Proving Temple's hypothesis for ¹A₁g, ³Eu and ¹Eu in two electrons on five charges 1/2 (centred square, R = 3 bohr)

Two electrons move in the continuum around fixed point charges: X(2), X(3), X(4) and X(5) go round a square, at a distance R from X(1) at its centre, where R = 3. In atomic units Ĥ = h₁ + h₂ + 1/r₁₂, with h = −∇²/2 − (1/2)/r_X(1) − (1/2)/r_X(2) − (1/2)/r_X(3) − (1/2)/r_X(4) − (1/2)/r_X(5). Energies omit the Coulomb energy among the centres, 4·(1/4)/3 + 4·(1/4)/4.243 + 2·(1/4)/6 ≈ 0.652. The point group is D4h, with X(1) at (0, 0, 0) and X(2) at (3.00, 0, 0) and the others placed by symmetry. In each of the sectors ¹A₁g (totally symmetric), ³Eu (transforming like x) and ¹Eu, the levels are E₀ ≤ E₁ ≤ …, with each multiplet counted once. How much repulsion must a bound on E₁ keep for Temple's inequality to bound E₀?

Bounds are rounded outwards (lower ones and ρ down, upper ones up). Gaps and widths come from the printed numbers, and the gaps are rounded up.

For a normalized ψ of K symmetrized correlated Gaussians, λ = ⟨Ĥ⟩ is an upper bound and r = (Ĥ − λ)ψ is the residual. If λ < ρ ≤ E₁, then (Ĥ − E₀)(Ĥ − ρ) ≥ 0, which gives Temple's E₀ ≥ λ − ‖r‖²/(ρ − λ). Even with half its kinetic energy, h is certified to stay above −0.94. So with T the electrons' kinetic energy and any s > 0, Ĥ + c ≥ (T + s)/2 for c = 1.88 + s/2. Dividing the product by Ĥ + c discounts the residual's short wavelengths, and gives the weighted bound E₀ ≥ λ − μ(ρ + c)/(ρ − λ) for a certified μ ≥ 2⟨r|(T + s)⁻¹|r⟩. Both norms are rounded up far enough to cover the rounding of λ.

The states of h below −0.155 are counted by the eigenvalues above 1 of its Birman–Schwinger kernel. Expanding that in 1425 Sturmians, with a bound on the rest, shows that eigenvalue number 29 is at most 0.969, so there are only 28: 5×a₁g + 5×eu + 3×a₂u + 2×b₁g + 2×b₂g + 2×eg + b₂u + b₁u. Gaussian orbitals |i⟩ approximate those, and 2×a₁g + 2×eu + b₁g + b₂g + eg more allow for correlation. Bounds on their residuals prove h ≥ Σ eᵢ|i⟩⟨i| − 0.155(1 − P), where P projects on all 38. These are the main ones used below, with their radius about the centre of charge, their mean inverse distance from each kind of centre (which shows where they sit) and their e:

orbital | √⟨r²⟩ | ⟨1/r_X(1)⟩ | ⟨1/r_X(2)⟩ | e
1a₁g | 2.46 | 0.62 | 0.34 | −0.7672
1eu | 3.54 | 0.34 | 0.34 | −0.5569
1b₁g | 4.21 | 0.28 | 0.33 | −0.4177
2a₁g | 4.6 | 0.41 | 0.26 | −0.4024
3a₁g | 5.6 | 0.22 | 0.20 | −0.2953
2eu | 7.2 | 0.19 | 0.18 | −0.2682
4a₁g | 8.7 | 0.20 | 0.15 | −0.2216
3eu | 6.8 | 0.18 | 0.19 | −0.2155
4eu | 8.1 | 0.15 | 0.14 | −0.1866
5a₁g | 10 | 0.13 | 0.12 | −0.1738
5eu | 12 | 0.12 | 0.11 | −0.1602

Without repulsion a configuration has its bare energy, the sum of its e. A state with an electron outside P is only known to lie above −0.7672 − 0.155 = −0.9222, a ceiling on every bound from these orbitals. Bazley's projection restores part of the repulsion: by Cauchy–Schwarz, 1/r₁₂ is at least the operator that is (Q r₁₂ Q)⁻¹ on a set Q of configurations and 0 elsewhere, so that replacement lowers every level. A bound is set either by an eigenvalue of the matrix inside Q or by something left outside. Q starts from the lowest two configurations. Each later step adds the lowest one outside if that holds the bound down, and otherwise the one that gains most at that step. The first few give a certificate: with their bare energies D on a diagonal and a rounded matrix M ≥ Q r₁₂ Q, completing squares in D + M⁻¹ − x leaves as many negative ones as there are eigenvalues below x. That is done with the exact M⁻¹ and shown rounded, without terms under 0.0005, and rounding M and x can leave it a little below the table's row for the same configurations. The conclusions use each table's last row, and not these short certificates. Each table also shows how far below λ the two bounds on E₀ fall with that ρ, rounded up.

¹A₁g has 7·8/2 (a₁g⊗a₁g) + 7·8/2 (eu⊗eu) + 3·4/2 (a₂u⊗a₂u) + 3·4/2 (b₁g⊗b₁g) + 3·4/2 (b₂g⊗b₂g) + 3·4/2 (eg⊗eg) + 1·2/2 (b₂u⊗b₂u) + 1·2/2 (b₁u⊗b₁u) = 82 configurations. With K = 128 (84 s), λ = −1.19906573, ‖r‖² = 0.00126, s = 0.5, c = 2.13 and μ = 1.08×10⁻⁶.

added to Q | its bare energy | ρ set by | ρ | ρ − λ | Temple gap | weighted gap
nothing |  | 1a₁g 2a₁g | −1.170 | 0.02906573 | 0.0434 | 0.00003568
(1a₁g)² | −0.7672 − 0.7672 = −1.5344 | 1a₁g 2a₁g | −1.170 | 0.02906573 | 0.0434 | 0.00003568
1a₁g 2a₁g | −0.7672 − 0.4024 = −1.1696 | (1eu)² | −1.114 | 0.08506573 | 0.0149 | 0.00001290
(1eu)² | −0.5569 − 0.5569 = −1.1138 | 1a₁g 3a₁g | −1.063 | 0.13606573 | 0.00927 | 0.00000847
1a₁g 3a₁g | −0.7672 − 0.2953 = −1.0625 | 1a₁g 4a₁g | −0.989 | 0.21006573 | 0.00600 | 0.00000587
1a₁g 4a₁g | −0.7672 − 0.2216 = −0.9888 | 1a₁g 5a₁g | −0.941 | 0.25806573 | 0.00489 | 0.00000498
1a₁g 5a₁g | −0.7672 − 0.1738 = −0.9410 | Q's matrix | −0.940 | 0.25906573 | 0.00487 | 0.00000497
all 82 |  | Q's matrix | −0.931 | 0.26806573 | 0.00471 | 0.00000484

Dropping the repulsion already gives ρ > λ. For the first three, with x = −0.933:

rows of M | rows of M⁻¹, to four decimals | diagonal of D + M⁻¹ − x
3.18  −0.97  0.80 | 0.3454  0.0617  −0.0482 | −0.2560
−0.97  4.66  −0.99 | 0.0617  0.2362  0.0413 | −0.0004
0.80  −0.99  4.47 | −0.0482  0.0413  0.2415 | 0.0607

The quadratic form is about −0.256(v₁ − 0.241v₂ + 0.188v₃)² + 0.0697(v₃ + 0.426v₂)² + 0.0018v₂². Outside Q nothing is below 1a₁g 3a₁g at −1.0625, so E₁ ≥ −1.0625.

³Eu has 7·7 (a₁g⊗eu) + 7·3 (eu⊗b₁g) + 7·3 (eu⊗b₂g) + 3·3 (a₂u⊗eg) + 3·1 (eg⊗b₂u) + 3·1 (eg⊗b₁u) = 106 configurations. With K = 128 (49 s), λ = −1.0922262, ‖r‖² = 0.00196, s = 0.5, c = 2.13 and μ = 4.59×10⁻⁶.

added to Q | its bare energy | ρ set by | ρ | ρ − λ | Temple gap | weighted gap
nothing |  | 1a₁g 2eu | −1.036 | 0.0562262 | 0.0349 | 0.0000894
1a₁g 1eu | −0.7672 − 0.5569 = −1.3241 | 1a₁g 2eu | −1.036 | 0.0562262 | 0.0349 | 0.0000894
1a₁g 2eu | −0.7672 − 0.2682 = −1.0354 | 1a₁g 3eu | −0.983 | 0.1092262 | 0.0180 | 0.0000483
1a₁g 3eu | −0.7672 − 0.2155 = −0.9827 | 1eu 1b₁g | −0.975 | 0.1172262 | 0.0168 | 0.0000453
1eu 1b₁g | −0.5569 − 0.4177 = −0.9746 | 1eu 2a₁g | −0.960 | 0.1322262 | 0.0149 | 0.0000407
1eu 2a₁g | −0.5569 − 0.4024 = −0.9593 | 1a₁g 4eu | −0.954 | 0.1382262 | 0.0142 | 0.0000391
1a₁g 4eu | −0.7672 − 0.1866 = −0.9538 | 1a₁g 5eu | −0.928 | 0.1642262 | 0.0120 | 0.0000336
all 106 |  | ceiling | −0.923 | 0.1692262 | 0.0116 | 0.0000328

Dropping the repulsion already gives ρ > λ. For the first three, with x = −0.892:

rows of M | rows of M⁻¹, to four decimals | diagonal of D + M⁻¹ − x
4.56  −0.70  −0.10 | 0.2227  0.0218  0.0032 | −0.2094
−0.70  7.14  0.03 | 0.0218  0.1422  −0.0003 | −0.0012
−0.10  0.03  6.77 | 0.0032  −0.0003  0.1478 | 0.0571

The quadratic form is about −0.209(v₁ − 0.104v₂ − 0.015v₃)² + 0.0571v₃² + 0.0011v₂². Outside Q nothing is below 1eu 1b₁g at −0.9746, so E₁ ≥ −0.9746.

¹Eu has 7·7 (a₁g⊗eu) + 7·3 (eu⊗b₁g) + 7·3 (eu⊗b₂g) + 3·3 (a₂u⊗eg) + 3·1 (eg⊗b₂u) + 3·1 (eg⊗b₁u) = 106 configurations. With K = 128 (48 s), λ = −1.017970, ‖r‖² = 0.00276, s = 0.5, c = 2.13 and μ = 9.72×10⁻⁶.

added to Q | its bare energy | ρ set by | ρ | ρ − λ | Temple gap | weighted gap
nothing |  | 1a₁g 2eu | −1.036 | −0.018030 | no bound | no bound
1a₁g 1eu | −0.7672 − 0.5569 = −1.3241 | Q's matrix | −1.032 | −0.014030 | no bound | no bound
1a₁g 2eu | −0.7672 − 0.2682 = −1.0354 | 1a₁g 3eu | −0.983 | 0.034970 | 0.0790 | 0.000319
1a₁g 3eu | −0.7672 − 0.2155 = −0.9827 | 1eu 1b₁g | −0.975 | 0.042970 | 0.0643 | 0.000262
1eu 1b₁g | −0.5569 − 0.4177 = −0.9746 | 1eu 2a₁g | −0.960 | 0.057970 | 0.0477 | 0.000197
1eu 2a₁g | −0.5569 − 0.4024 = −0.9593 | 1a₁g 4eu | −0.954 | 0.063970 | 0.0432 | 0.000179
1a₁g 4eu | −0.7672 − 0.1866 = −0.9538 | 1a₁g 5eu | −0.928 | 0.089970 | 0.0307 | 0.000130
all 106 |  | ceiling | −0.923 | 0.094970 | 0.0291 | 0.000124

In this order it takes two configurations to lift ρ above λ. For the first three, with x = −0.881:

rows of M | rows of M⁻¹, to four decimals | diagonal of D + M⁻¹ − x
3.43  −0.89  −0.16 | 0.3017  0.0379  0.0070 | −0.1414
−0.89  7.09  0.02 | 0.0379  0.1458  0.0005 | −0.0086
−0.16  0.02  6.75 | 0.0070  0.0005  0.1483 | 0.0466

The quadratic form is about −0.141(v₁ − 0.268v₂ − 0.050v₃)² + 0.0470(v₃ + 0.050v₂)² + 0.0014v₂². Outside Q nothing is below 1eu 1b₁g at −0.9746, so E₁ ≥ −0.9746.

Below, E₀ is enclosed by λ and the smallest gap. Separate Ritz calculations bound E₁ from above. The width of E₀'s enclosure is given relative to the ionization energy (the ion's ground energy, from a separate trial function, less this level's upper bound: −0.767 + 1.199 = 0.432 for ¹A₁g, −0.767 + 1.092 = 0.325 for ³Eu, −0.767 + 1.017 = 0.250 for ¹Eu).

sector | leading configurations of E₀ → E₁ (uncertified) | E₀ | width | E₁ | E₁ − E₀
¹A₁g | (1a₁g)² (85%) → 1a₁g 2a₁g (47%) | [−1.19907057, −1.19906573] | 0.0011% | [−0.931, −0.924] | [0.268, 0.276]
³Eu | 1a₁g 1eu (95%) → not identified | [−1.0922590, −1.0922262] | 0.010% | [−0.923, −0.890] | [0.169, 0.203]
¹Eu | 1a₁g 1eu (82%) → not identified | [−1.018094, −1.017970] | 0.050% | [−0.923, −0.882] | [0.094, 0.137]

The second Ritz value of ψ's Gaussians, −0.918 in ¹A₁g, −0.881 in ³Eu and −0.878 in ¹Eu, is above E₁ and would be a false ρ. The lowest triplet is ³Eu, as the same methods give ³A₂u ≥ −0.9780, ³A₁g ≥ −0.9646, ³B₁g ≥ −0.9611 and at least −0.9222 in every other sector.